Bounds on the spin states of a ligand-bridged pair of ions of spin 1/2 and 1, with an extra electron

The cluster has four orbitals and six electrons, with model parameters in eV:
- ion A: orbital d₁ at ε = −3; U = 8
- ligand L: orbital p at ε = −3; U = 3
- ion B: orbitals d₁ and d₂ at ε = −9; U = 8, J = 1
Each atom has Σ εᵢnᵢ + U Σ nᵢ↑nᵢ↓, plus Kanamori's (U − 5J/2)nᵢnⱼ − 2J Sᵢ·Sⱼ + J(c†ᵢ↑c†ᵢ↓cⱼ↓cⱼ↑ + h.c.) for each pair of its orbitals. The hopping −t Σσ (c†ᵢσ cⱼσ + h.c.) has t = 1.2 for A(d₁)–L(p) and B(d₁)–L(p).

E(S) is this finite model's lowest energy with total spin S, measured from −14 eV, the rounded minimum without hopping. Which spin is lowest, and how much of the Hilbert space does a proof need?

Bounds are rounded outwards (lower ones down, upper ones up, after a tiny safety margin that can shift even round values). Unless stated otherwise, differences and percentages come from the printed numbers, and those marked ≤ are rounded up.

Write n(s) for an atom with n electrons and spin s. The atomic multiplets used below are
- A: 0(0) at 0; 1(1/2) at −3; 2(0) at 2
- L: 0(0) at 0; 1(1/2) at −3; 2(0) at −3
- B: 2(1) at −13; 2(0) at −11 and −9; 3(1/2) at −8; 4(0) at 2

Sort the states of spin S into classes by the multiplet on each atom. If a state's parts have lengths xₖ, then ⟨H⟩ ≥ Σ fₖxₖ² − 2Σ τₖₗxₖxₗ, where fₖ is class k's atomic energy and τₖₗ, for l < k, is the norm of the hopping between two classes. So this comparison matrix's lowest eigenvalue bounds E(S) from below. H also conserves the parity of the electron count in each of {A(d₁), L(p), B(d₁)} and B(d₂), so each parity sector can have its own matrix, and E(S) is at least the least of their bounds. Numerically a lowest state lies in (even, even) for S = 0 and (odd, odd) for S = 1. There the matrix has seven classes for S = 0 and three classes for S = 1.

class | A L B | f | τ to earlier rows, S = 0 | τ to earlier rows, S = 1 | x² at the bound, S = 1 | true weight
1 | 1(1/2) 2(0) 3(1/2) | 0 | – | – | 0.457 | 0.457
2 | 2(0) 2(0) 2(1) | 0 | no such state | – | 0.457 | 0.457
3 | 2(0) 2(0) 2(0) | 2 | – | no such state | – | –
4 | 2(0) 2(0) 2(0) | 4 | – | no such state | – | –
5 | 2(0) 1(1/2) 3(1/2) | 5 | 1.20 to 1, 1.20 to 3, 1.20 to 4 | 1.20 to 1, 1.20 to 2 | 0.086 | 0.086
6 | 1(1/2) 1(1/2) 4(0) | 10 | 1.20 to 1 | no such state | – | –
7 | 0(0) 2(0) 4(0) | 13 | 1.70 to 6 | no such state | – | –
8 | 2(0) 0(0) 4(0) | 18 | 1.70 to 5, 1.70 to 6 | no such state | – | –

With their entries unrounded, the matrices' lowest eigenvalues are at least −0.4786 and −0.5216. Next, keep all states below a cut in f. Alone they give an upper bound. Keeping their coupling to the rest, whose own block is replaced by floors from its comparison matrix, gives a lower bound. For S = 1 the cuts keep 3, 3, 5 and 6 of 6 states. The last row is a verified diagonalization, and the others took 0.07 s in all.

method | E(0) | E(1)
classes by charge alone | ≥ −0.497 | ≥ −0.592
classes by multiplet | ≥ −0.479 | ≥ −0.592
classes by multiplet and parity | ≥ −0.479 | ≥ −0.522
cut at 1 eV | [−0.479, 0.001] | [−0.522, 0.001]
cut at 3 eV | [−0.479, 0.001] | [−0.522, 0.001]
cut at 6 eV | [−0.479, −0.328] | [−0.522, −0.521]
cut at 16 eV | [−0.479, −0.457] | [−0.522, −0.521]
all states | [−0.4786, −0.4785] | [−0.5216, −0.5215]

For S = 1 the multiplet bound in the sector shown is tight to 10⁻⁶ eV before rounding. The ground state is a triplet, and the singlet is 42.9 to 43.1 meV higher. Given its upper bound, the rows down to classes by charge alone already exclude the other spin shown.

With every hopping scaled, the bound by multiplet and parity and a numerical eigenvector give these brackets.

factor | E(0) | E(1) | width/|E(1)|
0.25 | [−0.02722, −0.02721] | [−0.03575, −0.03574] | ≤0.03%
0.5 | [−0.11133, −0.11132] | [−0.14008, −0.14007] | ≤0.01%
1.5 | [−1.14773, −1.14772] | [−1.06792, −1.06791] | ≤0.01%
2 | [−2.08537, −2.08536] | [−1.71545, −1.71544] | ≤0.01%